A sum of squares for the transverse-field Ising model on an infinite chain with bonds up to third neighbours

Each site has a spin ½ with Pauli matrices X, Y, Z, and a string is a product of these. H is the sum of h over all shifts of the site numbers. Enclose the ground-state energy per site, e₀, for
  (a) h = Z₁Z₂ + Z₁Z₃ + Z₁Z₄ − 3X₁
  (b) h = 2Z₁Z₂ + Z₁Z₃ + 2Z₁Z₄ − 2X₁
  (c) h = −2Z₁Z₂ − 2Z₁Z₃ − 2Z₁Z₄ − 5X₁

Bounds are rounded outwards (lower ones down, upper ones up). Unless stated otherwise, percentages come from the rounded numbers as printed.

(a) Giving each term its own lowest eigenvalue, e₀ ≥ −6. The aim is to write the energy as a constant plus squares A†A, whose means cannot be negative. H is unchanged by shifts. Average the ground state over them, and write ≃ between operators that then have equal means. In A†A, two strings with real coefficients leave a cross term only if they commute, and a relative factor i reverses that. Take
  A₁ = 10Z₁ + 2Z₂ + 2Z₃ + 3Z₄ − 9iY₁
    A₁†A₁ = 198 + 40Z₁Z₂ + 40Z₁Z₃ + 60Z₁Z₄ − 180X₁ + 8Z₂Z₃ + 12Z₂Z₄ + 12Z₃Z₄ ≃ 198 + 60Z₁Z₂ + 52Z₁Z₃ + 60Z₁Z₄ − 180X₁
Let W = A₁†A₁, and compare it with the energy term by term:
operator | coefficient in W | in 60h
Z₁Z₂ | 60 | 60
Z₁Z₃ | 52 | 60
Z₁Z₄ | 60 | 60
X₁ | −180 | −180
1 | 198 | 0
So 60h ≃ W − 198 + 8Z₁Z₃. As ⟨W⟩ ≥ 0 and no string's mean exceeds 1 in size, e₀ ≥ (−198 − 8)/60 = −103/30 ≥ −3.4334.

For an upper bound, start from the state with X₁ = X₂ = 1, repeated every two sites. With c = cos θ and s = sin θ, U = exp(iθG/2) has U†PU = cP + i·sPG if P anticommutes with G. Apply U, with all its repeats, in turn for
  G = Z₂Y₃, c₁ = 40/41, s₁ = −9/41
  G = Y₁Z₄, c₂ = 40/41, s₂ = −9/41
Only products of the fixed strings have nonzero means in the starting state, so ⟨Z₁Z₂⟩ = ⟨Z₁Z₃⟩ = ⟨Z₂Z₄⟩ = ⟨Z₂Z₅⟩ = 0, ⟨Z₁Z₄⟩ = c₁s₂ = −360/1681, ⟨X₁⟩ = ⟨X₂⟩ = c₁c₂ = 1600/1681, ⟨Z₂Z₃⟩ = s₁c₂ = −360/1681. The terms of h and of its shift by 1 give e₀ ≤ [−360/1681 − 3·(1600/1681) − 360/1681 − 3·(1600/1681)]/2 = −5160/1681 ≤ −3.0696.

Hence −3.4334 ≤ e₀ ≤ −3.0696, a gap of 12% of the trial energy's depth below the spectrum's mean (at 0). A ring of 12 sites gives −3.177 (uncertified).

(b) Term by term, e₀ ≥ −7. Average as before. Take
  A₁ = 2 + Z₁Z₄ + Z₃Z₄ − X₄
    A₁² = 7 + 4Z₁Z₄ + 4Z₃Z₄ − 4X₄ + 2Z₁Z₃ ≃ 7 + 4Z₁Z₄ + 4Z₁Z₂ − 4X₁ + 2Z₁Z₃
Let W = A₁²:
operator | in W | in 2h
Z₁Z₂ | 4 | 4
Z₁Z₃ | 2 | 2
Z₁Z₄ | 4 | 4
X₁ | −4 | −4
1 | 7 | 0
So 2h ≃ W − 7. As ⟨W⟩ ≥ 0, e₀ ≥ −7/2 = −3.5.

For an upper bound, take these blocks side by side (unnormalized, with Z = 1 on ↑), repeated every two sites:
  |↑⟩ + 6|↓⟩ on site 1, with ⟨X₁⟩ = 12/37, ⟨Z₁⟩ = −35/37
  6|↑⟩ + |↓⟩ on site 2, with ⟨X₂⟩ = 12/37, ⟨Z₂⟩ = 35/37
A term's mean is the product of its parts' means in the blocks. The terms of h and of its shift by 1 give e₀ ≤ [2·(−35/37)·(35/37) + (−35/37)·(−35/37) + 2·(−35/37)·(35/37) − 2·(12/37) + 2·(35/37)·(−35/37) + (35/37)·(35/37) + 2·(35/37)·(−35/37) − 2·(12/37)]/2 = −4563/1369 ≤ −3.3330.

Hence −3.5 ≤ e₀ ≤ −3.3330, a gap of 5.0% of the trial energy's depth below the spectrum's mean (at 0). A ring of 12 sites gives −3.340.

(c) Term by term, e₀ ≥ −11. Average as before. Take
  A₁ = 7 − 2Z₁Z₂ − 4Z₁Z₄ − 8X₁ + Z₂Z₄ − 2iY₁Z₂ − 2iY₁Z₃
    A₁†A₁ = 142 − 68Z₁Z₂ − 60Z₁Z₄ − 104X₁ + 30Z₂Z₄ + 8X₁Z₂Z₃ + 16X₁Z₃Z₄ − 32Z₁Z₃ + 8Z₂Z₃ ≃ 142 − 60Z₁Z₂ − 60Z₁Z₄ − 104X₁ − 2Z₁Z₃ + 8X₁Z₂Z₃ + 16X₁Z₃Z₄
  A₂ = 8 − 11Z₁Z₃ + iY₁Z₂ + 6iZ₁Y₃ + 2iY₁Z₄
    A₂†A₂ = 226 − 176Z₁Z₃ − 22X₁Z₂Z₃ − 132X₃ − 44X₁Z₃Z₄ + 4Z₂Z₄ ≃ 226 − 172Z₁Z₃ − 22X₁Z₂Z₃ − 132X₁ − 44X₁Z₃Z₄
Let W = 3A₁†A₁ + A₂†A₂:
operator | in W | in 90h
Z₁Z₂ | 3·(−60) = −180 | −180
Z₁Z₃ | 3·(−2) − 172 = −178 | −180
Z₁Z₄ | 3·(−60) = −180 | −180
X₁ | 3·(−104) − 132 = −444 | −450
X₁Z₂Z₃ | 3·8 − 22 = 2 | 0
X₁Z₃Z₄ | 3·16 − 44 = 4 | 0
1 | 3·142 + 226 = 652 | 0
So 90h ≃ W − 652 − 2Z₁Z₃ − 6X₁ − 2X₁Z₂Z₃ − 4X₁Z₃Z₄. Thus e₀ ≥ (−652 − 2 − 6 − 2 − 4)/90 = −37/5 = −7.4.

For an upper bound, take these blocks side by side, repeated every two sites:
  5|↑⟩ + |↓⟩ on site 1, with ⟨X₁⟩ = 5/13, ⟨Z₁⟩ = 12/13
  5|↑⟩ + |↓⟩ on site 2, with ⟨X₂⟩ = 5/13, ⟨Z₂⟩ = 12/13
The terms of h and of its shift by 1 give e₀ ≤ [−2·(12/13)·(12/13) − 2·(12/13)·(12/13) − 2·(12/13)·(12/13) − 5·(5/13) − 2·(12/13)·(12/13) − 2·(12/13)·(12/13) − 2·(12/13)·(12/13) − 5·(5/13)]/2 = −1189/169 ≤ −7.0355.

Hence −7.4 ≤ e₀ ≤ −7.0355, a gap of 5.2% of the trial energy's depth below the spectrum's mean (at 0). A ring of 12 sites gives −7.053. Of the unrounded lower bound's slack in that ring, in shares rounded to add up, the squares in turn hold 54%, 21%, and the leftover terms 25%.